Two-dimensional He with a screening length of 3, odd under reflection: a lower bound from the local energy, built term by term

Electrons 1 and 2 move in the xy plane around a fixed nucleus of charge 2. Their distances from it are a and b, and from each other u, and ∇ acts on the coordinates of both. A plasma screens each interaction over a length of 3. E is the lowest level with orbital angular momentum 0 whose spatial wave function is odd under y → −y. In atomic units
  H = −∇²/2 + V, with V = −2 exp(−a/3)/a − 2 exp(−b/3)/b + exp(−u/3)/u.
A large variational calculation gives E ≈ −0.49419 (computed). The task is to prove a lower bound without a basis set.

For x ≥ 0, 1 − 2x/(2 + x) ≤ exp(−x) ≤ 1 − 12x/(12 + 6x + x²). So for lower bounds V may be replaced by the smaller, rational
  V = −2/a − 2/b + 1/u + 72/(108 + 18a + a²) + 72/(108 + 18b + b²) − 2/(6 + u).
The configurations are |a − b| ≤ u ≤ a + b. The cosines of the triangle's angles at 1, 2 and the nucleus are c₁ = (a² + u² − b²)/(2au), c₂ = (b² + u² − a²)/(2bu) and c = (a² + b² − u²)/(2ab). The Cartesian coordinates x₁, y₁, x₂, y₂ are measured from the nucleus. The lowest state is unique and has no nodes beyond those that its symmetry forces, so it is χ times a function of a, b and u that is symmetric in a and b, where χ = x₁y₂ − y₁x₂. As ∇²χ = 0, ∇²(χf) = χΔf, where Δf = ∇²f + 2∇χ·∇f/χ. Then
  |∇a|² = 1, |∇b|² = 1, |∇u|² = 2, ∇a·∇b = 0, ∇a·∇u = c₁, ∇b·∇u = c₂, Δa = 3/a, Δb = 3/b, Δu = 6/u.

The local energy of φ = χ exp(−S) is
  W = Hφ/φ = V + ΔS/2 − |∇S|²/2.
For any state ψ of this form, integration by parts gives ⟨ψ|H − W|ψ⟩ = ∫|∇ψ − ψ∇φ/φ|²/2 ≥ 0, so E ≥ inf W (Barta's inequality). Here S must be finite inside the region. It may have cusps, but no kink across a surface, which would add a delta function to W. W is concave in the coefficients of S, so optimizing them is a convex problem with one constraint for each configuration, and only a few constraints are active. Adding a multiple of f to S changes W at the rate Δf/2 − ∇S·∇f. It can raise the best bound by at most its coefficient times the sum of these rates, weighted by the active constraints' Lagrange multipliers. Limits are for ε → 0⁺. Where W diverges, the constraint is that its leading coefficient is not negative, and the rates are those of that coefficient. The rates use the printed coefficients. Multipliers and optimized values are only computed. The multipliers add up to 1, apart from those where W diverges, and negligible ones are left out. “Proved” means that W ≥ the bound, with its denominators cleared, was verified rigorously for all configurations by Bernstein subdivision. Proved bounds are rounded down, and the gaps and their percentages come from the bounds and E as printed.

Start with S = α(a + b) + βu, for which
  W = (3α − 4)/(2a) + (3α − 4)/(2b) + (3β + 1)/u − α² − β² − αβc₁ − αβc₂ + 72/(108 + 18a + a²) + 72/(108 + 18b + b²) − 2/(6 + u).
With β = 0.01 and α = 1.34, E ≥ −1.83 is proved, which leaves a gap of 1.3 to the computed E.
At the optimum, the active constraints are:
  (1) a = 1409.1, b = 1406.5, u = 15.6 (1° apart as seen from the nucleus): multiplier 0.94
  (2) a = 500, b = 500, u = 1000 (in line on opposite sides of the nucleus): multiplier 0.06
  (3) a = 2 + ε, b = ε, u = 2 (electron 2 at the nucleus, in line on the same side of the nucleus): εW → 3α/2 − 2, multiplier 1.8
Constraint (2) lies on a = 0.5u, b = 0.5u, where
  W = (6α + 3β − 7)/u − (α + β)² + 144/(108 + 9u + 0.25u²) − 2/(6 + u).

Each new term comes from a scan of simple ones, with constants sized from the variational wave function. Every candidate in turn is added, with all the coefficients roughly optimized, and one is picked by how much of the gap it closes, with a penalty for a long Δf. The other candidates shown are sampled afterwards, favouring those that gain, but leaving out any that beat it or nearly tie. Pairs of the candidates shown are tried too, though some may be skipped. A pair is kept only if it looks clearly better than those tried that include the term picked and have no tiny coefficient. The search also tries dropping a term that it added earlier, or changing any constant in it. These tries are reported only when they are adopted.

Round 1. About 120 candidates are tried for a term γf, including these:
  f = a²/(5 + a) + b²/(5 + b), Δf = 8/(5 + a) − 7a/(5 + a)² + 2a²/(5 + a)³ + 8/(5 + b) − 7b/(5 + b)² + 2b²/(5 + b)³.
  f = u/(1 + a + b), Δf = 6/(u(1 + a + b)) − 2(c₁ + c₂)/(1 + a + b)² − 3u/(a(1 + a + b)²) − 3u/(b(1 + a + b)²) + 4u/(1 + a + b)³.
  f = au/(a + u) + bu/(b + u).
  f = a²/(20 + a + b + u) + b²/(20 + a + b + u).
  f = ln(1 + a + b), Δf = 3/(a(1 + a + b)) + 3/(b(1 + a + b)) − 2/(1 + a + b)².
  f = abu/(3 + a + b + u)².
With all the coefficients optimized again:
  f | rates at (1), (2), (3) | weighted sum | best γ | bound
  a²/(5 + a) + b²/(5 + b) | −2.7, −2.7, 0 | −2.7 | −1.0 | −0.67
  u/(1 + a + b) | 0.000061, −0.0000057, −0.33 | −0.59 | no gain (meaning under about 1% of what is left to gain)
  au/(a + u) + bu/(b + u) | 0.31, −1.8, 1.5 | 2.9 | 0.27 | −1.57
  a²/(20 + a + b + u) + b²/(20 + a + b + u) | −1.4, −0.67, −0.010 | −1.4 | −1.1 | −1.42
  ln(1 + a + b) | −0.00095, −0.0027, 0.5 | 0.90 | no gain
  abu/(3 + a + b + u)² | 0.038, −0.17, 0.12 | 0.24 | no gain
Keep a²/(5 + a) + b²/(5 + b), so that S = α(a + b) + βu + γ(a²/(5 + a) + b²/(5 + b)).
With γ = −1, β = −0.04 and α = 1.5, E ≥ −0.674 is proved, which leaves a gap of 0.18.
At the optimum, the active constraints are:
  (1) a = 23.9, b = 0.9, u = 23 (in line on the same side of the nucleus): multiplier 0.54
  (2) a = 1.3, b = 1.3, u = 2.6 (in line on opposite sides of the nucleus): multiplier 0.46

Round 2. About 120 candidates are tried for a term δf, including these:
  f = abu/(10 + a + b + u)².
  f = au/(a + u) + bu/(b + u).
  f = au/(a + b + u) + bu/(a + b + u), Δf = (6a³b − 2a³u + 12a²b² − 2a²bu + 2a²u² + 6ab³ − 2ab²u + 3au³ − 2b³u + 2b²u² + 3bu³)/(abu(a + b + u)²).
  f = b²/(2 + a + u) + a²/(2 + b + u).
  f = ln(5 + a²) + ln(5 + b²), Δf = 8/(5 + a²) − 4a²/(5 + a²)² + 8/(5 + b²) − 4b²/(5 + b²)².
With all the coefficients optimized again:
  f | rates at (1), (2) | weighted sum | best δ | bound
  abu/(10 + a + b + u)² | 0.059, −0.0017 | 0.031 | 1.1 | −0.650
  au/(a + u) + bu/(b + u) | 0.46, −0.29 | 0.12 | 0.27 | −0.654
  au/(a + b + u) + bu/(a + b + u) | 0.217, −0.224 | 0.014 | no gain
  b²/(2 + a + u) + a²/(2 + b + u) | −1.9, 0.42 | −0.83 | −0.14 | −0.589
  ln(5 + a²) + ln(5 + b²) | 0.21, 0.20 | 0.21 | 0.63 | −0.615
Keep b²/(2 + a + u) + a²/(2 + b + u), so that S = α(a + b) + βu + γ(a²/(5 + a) + b²/(5 + b)) + δ(b²/(2 + a + u) + a²/(2 + b + u)).
With δ = −0.14, γ = −0.7, β = −0.115 and α = 1.47, E ≥ −0.592 is proved, which leaves a gap of 0.098.
At the optimum, the active constraints are:
  (1) a = 3.33, b = 0.85, u = 2.93 (55° apart as seen from the nucleus): multiplier 0.63
  (2) a = 141.35, b = 1.35, u = 142.7 (in line on opposite sides of the nucleus): multiplier 0.21
  (3) a = 1.14, b = 1.14, u = 2.12 (137° apart as seen from the nucleus): multiplier 0.16

Round 3. Try other constants in the term a²/(5 + a) + b²/(5 + b), written as a²/(k + a) + b²/(k + b):
  k = 1: −0.753
  k = 2: −0.668
  k = 10: −0.569
  k = 30: −0.565
Keep k = 30, so that S = α(a + b) + βu + γ(a²/(30 + a) + b²/(30 + b)) + δ(b²/(2 + a + u) + a²/(2 + b + u)).
With δ = −0.17, γ = −1.3, β = −0.11 and α = 1.334, E ≥ −0.567 is proved, which leaves a gap of 0.073.
At the optimum, the active constraints are:
  (1) a = 3.53, b = 1.06, u = 3.4 (74° apart as seen from the nucleus): multiplier 0.91
  (2) a = 1/ε + 2.5, b = 2.5, u = 1/ε + 5 (electron 1 far away, in line on opposite sides of the nucleus): multiplier 0.09
  (3) a = ε + ε², b = ε², u = ε (both at the nucleus, in line on the same side of the nucleus): ε²W → 3α/2 − 2, multiplier 0.18
Constraint (2) lies on a = 1/ε + 0.5ℓ, b = 0.5ℓ, u = 1/ε + ℓ for some ℓ, where
  W → (3α − 3δ − 4)/ℓ − (α + β + γ + δ)²/2 + 72/(108 + 9ℓ + 0.25ℓ²) + 4γ/(30 + 0.5ℓ) − 7γℓ/(4(30 + 0.5ℓ)²) + γℓ²/(4(30 + 0.5ℓ)³) − (α + β − 2δ + γℓ/(30 + 0.5ℓ) − 0.25γℓ²/(30 + 0.5ℓ)²)²/2.

Round 4. About 120 candidates are tried for a term ηf, including these:
  f = (a − u)/(2 + a + u) + (b − u)/(2 + b + u).
  f = ab/(a + b + u), Δf = 3a/(b(a + b + u)) + 3b/(a(a + b + u)) − a(5 + 2c₂)/(a + b + u)² − 6ab/(u(a + b + u)²) − b(5 + 2c₁)/(a + b + u)² + 4ab(2 + c₁ + c₂)/(a + b + u)³.
  f = u²/(10 + a + b)², Δf = 16/(10 + a + b)² − 6u²/(a(10 + a + b)³) − 6u²/(b(10 + a + b)³) − 8u(c₁ + c₂)/(10 + a + b)³ + 12u²/(10 + a + b)⁴.
  f = (b − u)²/(5 + a)² + (a − u)²/(5 + b)².
With all the coefficients optimized again:
  f | rates at (1), (2), (3) | weighted sum | best η | bound
  (a − u)/(2 + a + u) + (b − u)/(2 + b + u) | −0.024, 0, 0.75 | 0.11 | 0.27 | −0.550
  ab/(a + b + u) | −0.021, −0.39, 0.75 | 0.081 | 0.15 | −0.554
  u²/(10 + a + b)² | 0.012, 0, 0 | 0.011 | 2.3 | −0.543
  (b − u)²/(5 + a)² + (a − u)²/(5 + b)² | 0.059, −0.099, 0 | 0.045 | 0.24 | −0.556
Keep u²/(10 + a + b)², so that S = α(a + b) + βu + γ(a²/(30 + a) + b²/(30 + b)) + δ(b²/(2 + a + u) + a²/(2 + b + u)) + ηu²/(10 + a + b)².
With η = 2.3, δ = −0.21, γ = −1.1, β = −0.204 and α = 1.334, E ≥ −0.544 is proved, which leaves a gap of 0.050.

So far, S = 1.334(a + b) − 0.204u − 1.1(a²/(30 + a) + b²/(30 + b)) − 0.21(b²/(2 + a + u) + a²/(2 + b + u)) + 2.3u²/(10 + a + b)²
gives E ≥ −0.544. The gap is 3.7% of the first one. Optimized, all the terms give −0.543, and leaving out one that was added earlier would give:
  without a²/(30 + a) + b²/(30 + b): −1.60
  without b²/(2 + a + u) + a²/(2 + b + u): −0.623

The search went further. Those steps are left out, as each gained little or was not proved, but they did lead to a better bound. The best one proved is E ≥ −0.535, which leaves a gap of 0.041, and comes from
  S = 1.31(a + b) − 0.194u − (a²/(30 + a) + b²/(30 + b)) − 0.2(b²/(2 + a + u) + a²/(2 + b + u)) + 2u²/(10 + a + b)² − 0.03 ln(3 + (a − b)²) − 0.04/(1 + a + b).